Free energy of the three-state Potts antiferromagnet in a field on the square lattice

The infinite square lattice has a site at each integer (x,y). Bonds join sites that differ by (1,0) or (0,1). Each site has a colour a, b or c. δᵢⱼ is 1 for equal colours, uᵢ is 1 for colour a, and both are otherwise 0. The Boltzmann weight has a factor (1/8)^δᵢⱼ for each bond and (3/4)^uᵢ for each site. Z sums these weights on a box of N sites with free boundaries. Bound p = lim (ln Z)/N, which is −βf per site.

Bounds are rounded outwards (lower ones down, upper ones up), and the gaps between them come from the printed numbers.

Label sublattices by x + y mod 2, and give the states a, b, c independent probabilities (5/154, 74/77, 1/154) on sublattice 0; (3/8, 0, 5/8) on sublattice 1. By Gibbs–Bogoliubov, p is at least any state's entropy plus its mean log weight, here 0.4219 + (5/154) ln(1/8) + 0.2037 ln(3/4), so p ≥ 0.2957.

Order the sites by y, then x, and write the weight as a product of one factor W per site, which depends on that site and on a few earlier ones, its shield. Summing over the last site turns its W into a number R(shield), and so on backwards, so each site multiplies Z by between min R and max R. Moving a positive factor from some sites in one W to their translates in another leaves p unchanged, and can make R more even. Site 0 is the origin, and its shield is the first k of 1, 2, … = (−1,0), (0,−1), (1,−1), (2,−1), (3,−1), (−2,0), (4,−1), (−3,0). Shield states are listed up to exchanging b and c.

With nothing moved, only the sites that interact with site 0 matter.
W = (1/8)^(δ₀₁ + δ₀₂) · (3/4)^u₀, so R(aa) = 3/256 + 2 = 515/256, R(ab) = R(ba) = 3/32 + 1/8 + 1 = 39/32, R(bb) = 3/4 + 1/64 + 1 = 113/64, R(bc) = 3/4 + 2×1/8 = 1.
Hence 1 ≤ e^p ≤ 515/256, and 0.000 ≤ p ≤ 0.699.

At k = 2, move factors from 2 to 0.
W = (1/8)^(δ₀₁ + δ₀₂) · (3/4)^u₀ · (8/7)^(u₀ − u₂), so R(aa) = 3/256 + 2×7/8 = 451/256, R(ab) = 3/28 + 1/8 + 1 = 69/56, R(ba) = 3/32 + 7/64 + 7/8 = 69/64, R(bb) = 6/7 + 1/64 + 1 = 839/448, R(bc) = 6/7 + 2×1/8 = 31/28.
Hence 69/64 ≤ e^p ≤ 839/448, and 0.075 ≤ p ≤ 0.628.

At k = 3, move factors from 1,2 to 0,3; 1 to 0 and 2 to 0.
W = (1/8)^(δ₀₁ + δ₀₂) · (3/4)^u₀ · (25/17)^(δ₀₃ − δ₁₂) · (14/13)^(2u₀ − u₁ − u₂), so R(aaa) = 1.184, R(aab) = 1.457, R(aba) = R(baa) = 1.193, R(abb) = R(bab) = 1.200, R(abc) = R(bac) = 1.583, R(bba) = 1.560, R(bbb) = 1.287, R(bbc) = 0.591 + 0.011 + 1 = 1.602, R(bca) = 1.529, R(bcb) = R(bcc) = 0.870 + 0.184 + 0.125 = 1.179.
Hence, rounding outwards, 1.178 ≤ e^p ≤ 1.603, and 0.163 ≤ p ≤ 0.472.

Next, arbitrary moved factors are optimized for each side separately, the lower one by a local search. The upper bound is then the Markov entropy decomposition, which replaces the entropy per site by that of a site given its shield. Gaps are relative to Δ = p + 0.3836, the gain over uniformly random states, which is 0.753 at the midpoint of the best bounds.
k | shield states | p ≥ | p ≤ | gap/Δ | time
2 | 5 | 0.128 | 0.609 | 64% | 0.09 s
3 | 14 | 0.181 | 0.436 | 34% | 0.1 s
4 | 41 | 0.279 | 0.430 | 20% | 0.2 s
5 | 122 | 0.286 | 0.428 | 19% | 0.2 s
6 | 365 | 0.336 | 0.409 | 9.7% | 0.4 s
7 | 1,094 | 0.336 | 0.407 | 9.4% | 1 s
8 | 3,281 | 0.336 | 0.403 | 8.9% | 7 s

Adding (−2,0) at k = 6 divides the gap by 1.9. The table's lower bounds first beat the product state's at k = 6. The Bethe approximation, 0.3748, is not excluded by the bounds. At k = 6, the upper bound is 0.699 with nothing moved, 0.609 with one-site factors, 0.420 with pairs and 0.409 with triples, as with all factors.

The local distribution that attains the k = 8 upper bound has, uncertified, ⟨δᵢⱼ⟩ = 0.024 and ⟨uᵢ⟩ = 0.283, against 0.016 and 0.204 in the product state. With the weight (3/4)^(uᵢ) changed to w^(uᵢ), the bounds on p are these.
w | product state ≥ | k = 6 ≥ | k = 6 ≤
2/5 | 0.197 | 0.154 | 0.260
3/5 | 0.254 | 0.267 | 0.349
2/3 | 0.272 | 0.301 | 0.376
3/4 | 0.295 | 0.336 | 0.409
4/5 | 0.309 | 0.360 | 0.427
5/6 | 0.318 | 0.374 | 0.440
10/11 | 0.338 | 0.403 | 0.467